Casimir bounds for Ni₆Cr₃Cu₃ as a ring of 6 with a dangling site on each vertex

Sites 1, 2, 4, 6, 9, 11 are Ni²⁺ (s = 1); sites 3, 5, 7 are Cr³⁺ (s = 3/2); sites 8, 10, 12 are Cu²⁺ (s = 1/2). H = Σ J Sᵢ·Sⱼ over 12 bonds (model values, cm⁻¹):
J = 40 on 2–8, 4–10, 6–12
J = 20 on 1–7, 3–9, 5–11
J = 12 on 1–2, 1–6
J = −4 on 2–3, 3–4, 4–5, 5–6
Bound E₀, the lowest of its 373,248 energies, by splitting H into solvable pieces.

Bounds are rounded outwards (lower ones down, upper ones up). Gaps, the slack and its shares come from the printed numbers.

If H is a sum of pieces, E₀ is at least the sum of their lowest eigenvalues. S(A) sums the spins on the sites A, so S(A)² = Σ s(s+1) + 2Σ Sᵢ·Sⱼ. Two such spins of sizes a and b, coupled to c (written a ⊗ b → c), have S(A)·S(B) = [c(c+1) − a(a+1) − b(b+1)]/2. Images are under (2 6)(3 5)(8 12)(9 11).

Minimizing each bond, E₀ ≥ −2×12×1×(1 + 1) − 3×20×1×(3/2 + 1) − 4×4×1×(3/2) − 3×40×(1/2)×(1 + 1) = −342. That would need S₁·S(2,6,7) = −2×2 − 2.5 = −6.5, below its minimum −4.5.

A star is a site with some of its neighbours. A linear program shares the couplings among stars:
  4 S₁·S(2,6,7) ≥ −4×1×(7/2 + 1) = −18
  8 S₁·S(2,7) ≥ −8×1×(5/2 + 1) = −28; likewise S₁·S(6,7)
  −4 S₂·S₃ ≥ −4×1×(3/2) = −6; likewise S₅·S₆
  40 S₂·S₈ ≥ −40×(1/2)×(1 + 1) = −40; likewise S₆·S₁₂
  −4 S₃·S₄ ≥ −4×(3/2)×1 = −6; likewise S₄·S₅
  20 S₃·S₉ ≥ −20×1×(3/2 + 1) = −50; likewise S₅·S₁₁
  40 S₄·S₁₀ ≥ −40×(1/2)×(1 + 1) = −40
Pairs in several pieces get their full J: 8 + 4 = 12 on 1–2; 2×8 + 4 = 20 on 1–7 (and pairs equivalent by symmetry). So E₀ ≥ −18 − 2×28 − 2×6 − 2×40 − 2×6 − 2×50 − 40 = −318.

Any state's mean energy bounds E₀ from above. A collinear state with 2…7 down satisfies every bond and gives −3×30 − 3×20 − 2×12 − 4×6 = −198. In a coupled state Sᵢ acts as gᵢS(A) (projection theorem), with g = 1 at first. Joining A to B adds the energy K times the product S(A)·S(B), where K = Σ J gᵢgⱼ over the bonds between them:
  S₂ with S₈, 1 ⊗ 1/2 → 1/2: product (0.75 − 2 − 0.75)/2 = −1, K = 40, energy −40; g scales by (2 − 1)/0.75 = 4/3 and −1/3.
  S₅ with S₁₁, 3/2 ⊗ 1 → 1/2: product (0.75 − 3.75 − 2)/2 = −2.5, K = 20, energy −50; g scales by (3.75 − 2.5)/0.75 = 5/3 and −2/3.
  S₆ with S₁₂, 1 ⊗ 1/2 → 1/2: product (0.75 − 2 − 0.75)/2 = −1, K = 40, energy −40; g scales by (2 − 1)/0.75 = 4/3 and −1/3.
  S₃ with S₉, 3/2 ⊗ 1 → 1/2: product (0.75 − 3.75 − 2)/2 = −2.5, K = 20, energy −50; g scales by (3.75 − 2.5)/0.75 = 5/3 and −2/3.
  S(3,9) with S(5,11), 1/2 ⊗ 1/2 → 1: product (2 − 0.75 − 0.75)/2 = 0.25, K = 0, energy 0; g scales by 1/2 and 1/2.
  S₄ with S₁₀, 1 ⊗ 1/2 → 1/2: product (0.75 − 2 − 0.75)/2 = −1, K = 40, energy −40; g scales by (2 − 1)/0.75 = 4/3 and −1/3.
  S(2,8) with S₇, 1/2 ⊗ 3/2 → 2: product (6 − 0.75 − 3.75)/2 = 0.75, K = 0, energy 0; g scales by (0.75 + 0.75)/6 = 1/4 and 3/4.
  S(3,5,9,11) with S(4,10), 1 ⊗ 1/2 → 3/2: product (3.75 − 2 − 0.75)/2 = 0.5, K = −2×4×(5/6)×(4/3) = −80/9, energy −40/9; g scales by (2 + 0.5)/3.75 = 2/3 and 1/3.
  S(2,7,8) with S(6,12), 2 ⊗ 1/2 → 5/2: product (8.75 − 6 − 0.75)/2 = 1, K = 0, energy 0; g scales by (6 + 1)/8.75 = 4/5 and 1/5.
  S₁ with S(2,6,7,8,12), 1 ⊗ 5/2 → 3/2: product (3.75 − 2 − 8.75)/2 = −3.5, K = 2×12×(4/15) + 20×(3/5) = 18.4, energy −64.4; g scales by (2 − 3.5)/3.75 = −2/5 and 7/5.
  S(1,2,6,7,8,12) with S(3,4,5,9,10,11), 3/2 ⊗ 3/2 → 3: product (12 − 3.75 − 3.75)/2 = 2.25, K = −2×4×(28/75)×(5/9) = −224/135, energy −56/15.
So E₀ ≤ −3×40 − 2×50 − 40/9 − 64.4 − 56/15 = −13166/45, with S = 3.

method | certified E₀ | relative gap to −297.11
12 bonds | ≥ −342.00 | 15%
+ 24 stars | ≥ −318.00 | 7.0%
+ mixtures of S(A)², S(B)², S(A)·S(B) on pairs, ≤ 6 connected sites, stars or bicliques (0.3 s) | ≥ −318.00 | 7.0%
SDP, ⟨O†O⟩ ≥ 0 for O linear in the spins (38 moments, <0.1 s) | ≥ −403.11 | 36%
SDP, O quadratic (1082 moments, 0.9 s) | ≥ −297.89 | 0.26%
collinear | ≤ −198.00 | 33%
coupled | ≤ −292.57 | 1.5%
matrix-product state (80 multiplets kept, S = 3, 0.9 s) | ≤ −297.11 | 0

Uncertified ⟨Sᵢ·Sⱼ⟩, averaged over images, in the matrix-product state (coupled state in brackets): −0.93 (−0.93) on 1–2, −2.22 (−2.10) on 1–7, 0.84 (0.47) on 2–3, −0.98 (−1.00) on 2–8, 0.88 (0.56) on 3–4, −2.47 (−2.50) on 3–9, −0.99 (−1.00) on 4–10. The last split's slack, −297.11 + 318 = 20.89, divides among its pieces by how far their means in that state (from unrounded correlations) exceed their minima:
piece | mean | minimum | share with images
8 S₁·S(2,7) | −25.17 | −28 | 27%
−4 S₂·S₃ | −3.35 | −6 | 25%
−4 S₃·S₄ | −3.5 | −6 | 24%
4 S₁·S(2,6,7) | −16.3 | −18 | 8%
40 S₂·S₈ | −39.28 | −40 | 7%
20 S₃·S₉ | −49.30 | −50 | 7%
40 S₄·S₁₀ | −39.60 | −40 | 2%